Ground-state bootstrap of two coupled Kerr oscillators with two-photon driving

Bosonic modes a and b have, with no cut-off on the number of quanta,
  H = a†²a² + 2a†a + 2(a†² + a²) + 2b†²b² − b†b + (a†b† + ab) + (a†b + b†a).
Bound its lowest eigenvalue E₀ on both sides.

Bounds, including derived ones, are rounded outwards (lower ones down, upper ones up). Widths and growth factors come from the printed numbers, and keep two significant digits.

Means are taken in a ground state, averaged over (a, b) → (−a, −b) and complex conjugation, so they are real. The equations of motion are
  [a, H] = 2a†a² + 4a† + 2a + b† + b
  [b, H] = 4b†b² + a† + a − b
Stationarity, ⟨[O, H]⟩ = 0, gives
  O = a²: 4⟨a†a³⟩ + 6⟨a²⟩ + 8⟨a†a⟩ + 2⟨ab⟩ + 2⟨b†a⟩ + 4 = 0
  O = a†b: −2⟨a†b†a²⟩ + 4⟨b†²ab⟩ + ⟨a²⟩ + ⟨a†a⟩ − 4⟨ab⟩ − 3⟨b†a⟩ − ⟨b²⟩ − ⟨b†b⟩ = 0
  O = ab: 2⟨a†a²b⟩ + 4⟨b†ab²⟩ + ⟨a²⟩ + ⟨a†a⟩ + ⟨ab⟩ + 4⟨b†a⟩ + ⟨b²⟩ + ⟨b†b⟩ + 1 = 0
  O = b²: 8⟨b†b³⟩ + 2⟨ab⟩ + 2⟨b†a⟩ + 2⟨b²⟩ = 0
No operator lowers the ground energy, so ⟨O†[H, O]⟩ ≥ 0:
  O = a: −2⟨a†²a²⟩ − 4⟨a²⟩ − 2⟨a†a⟩ − ⟨ab⟩ − ⟨b†a⟩ ≥ 0
  O = a†: 2⟨a†²a²⟩ + 4⟨a²⟩ + 6⟨a†a⟩ + ⟨ab⟩ + ⟨b†a⟩ + 2 ≥ 0
  O = b: −4⟨b†²b²⟩ − ⟨ab⟩ − ⟨b†a⟩ + ⟨b†b⟩ ≥ 0
  O = b†: 4⟨b†²b²⟩ + ⟨ab⟩ + ⟨b†a⟩ + 7⟨b†b⟩ − 1 ≥ 0
  O = a†a: −8⟨a²⟩ − ⟨ab⟩ − ⟨b†a⟩ ≥ 0
  O = a†b: 2⟨a†²b†a²b⟩ − 4⟨a†b†²ab²⟩ − ⟨a†a²b⟩ − ⟨a†b†a²⟩ + 4⟨b†a²b⟩ + 7⟨a†b†ab⟩ + ⟨b†ab²⟩ + ⟨b†²ab⟩ − 4⟨b†²b²⟩ − 2⟨ab⟩ − ⟨b†a⟩ + 3⟨b†b⟩ ≥ 0

For a short certificate, H equals −3.74 + Σ v†Gv, where the positive pivots of G's Gaussian elimination show that it is a sum of squares:
  v = (b², a², b†b, 1), G = [0.74, 0, 0, −0.254; 0, 1, 0, 1.064; 0, 0, 1.26, −1.3955; −0.254, 1.064, −1.3955, 2.832], pivots ≈ 0.74, 1.0, 1.3, 0.067
    v†Gv = a†²a² + 2b†²b² + 1.064(a†² + a²) − 0.254(b†² + b²) − 1.531b†b + 2.832
  v = (b, a, b†, a†), G = [0.283, 0.601, 0.254, 0.427; 0.601, 1.34, 0.573, 0.936; 0.254, 0.573, 0.248, 0.399; 0.427, 0.936, 0.399, 0.66], pivots ≈ 0.28, 0.064, 0.0023, 0.0023
    v†Gv = 0.936(a†² + a²) + 2a†a + (a†b† + ab) + (a†b + b†a) + 0.254(b†² + b²) + 0.531b†b + 0.908
So E₀ ≥ −3.74.

By themselves, squares O†O with O above degree 2 add nothing, since their leading terms can't cancel. They count in the rows that impose both ⟨O†O⟩ ≥ 0 and ⟨O†[H, O]⟩ ≥ 0. The table has the least and greatest ⟨H⟩ that the constraints allow, for all O up to a degree, from exactly checked semidefinite duals. The width between them is relative to 1.53, the best upper bound's gain over the best coherent state, whose energy is about −1.281.

constraints | free moments | lower | upper | width | seconds
squares only | 25 | −3.12 | none | — | 0.03
both, degree 2 | 35 | −3.12 | −1.48 | 1.1 | 0.09
both, degree 3 | 76 | −2.8117 | −2.44 | 0.24 | 0.6
both, degree 4 | 138 | −2.81060900 | −2.810517 | 6.0×10⁻⁵ | 6
both, degree 5 | 225 | −2.81060893 | −2.81060892 | 6.5×10⁻⁹ | 65

A trial state with 30 oscillator states a mode gives E₀ ≤ −2.81060892. With constraints left out at degree 4, and a looser tolerance that alone can cost up to 2×10⁻⁸, each bound's distance from the opposite end of the best interval, [−2.81060893, −2.81060892], grows by the factor in brackets:

restriction | lower | upper
O above degree 2 only annihilates | −2.876 (×8.2×10⁵) | −1.82 (×11000)
O above degree 2 has at most one creation operator | −2.81077 (×2000) | −2.739 (×780)
no O above degree 2 mixes modes | −2.821 (×1.3×10⁵) | −2.22 (×6400)
⟨O†[H, O]⟩ ≥ 0 only to degree 3, stationarity kept | −2.81060901 (×1.1) | −2.81049 (×1.3)
⟨O†O⟩ only to degree 3 | −2.81079 (×2300) | −2.68 (×1400)

With ⟨H⟩ at most the trial state's energy, the constraints bound other means, beside uncertified values.

mean of | certified at degree 4 | an optimum with squares only
a†a | [0.57030, 0.57031] | 0.77
b†b | [0.98663, 0.98664] | 0.91
a†²a² | [0.82888, 0.82889] | 1.18
a†² + a² | [−1.72218, −1.72217] | −2.13
a†b + b†a | [−0.17634, −0.17632] | −0.20
a†b† + ab | [−0.28769, −0.28768] | −0.54
a†b†ab | [0.54977, 0.54978] | 0.84

The best coherent state, rounded to a = −0.2 + i and b = 0.6, gives E₀ ≤ −1.259. On the Fock states |0, 1⟩, |1, 0⟩, |1, 2⟩, |2, 1⟩, |4, 1⟩,
  H = [−1, 1, √2, 2√2, 0; 1, 2, 0, √2, 0; √2, 0, 4, 2, 0; 2√2, √2, 2, 5, 4√3; 0, 0, 0, 4√3, 19],
and the vector (1, −0.07, −0.07, −0.49, 0.16) gives E₀ ≤ −2.54. The ratio ⟨a†²a²⟩/⟨a†a⟩² is in [2.5484, 2.5486], so the quanta are bunched. The variance of a + a† is in [0.4184, 0.4185], below the vacuum's 1. The covariance of a†a and b†b is negative, in [−0.01293, −0.01289].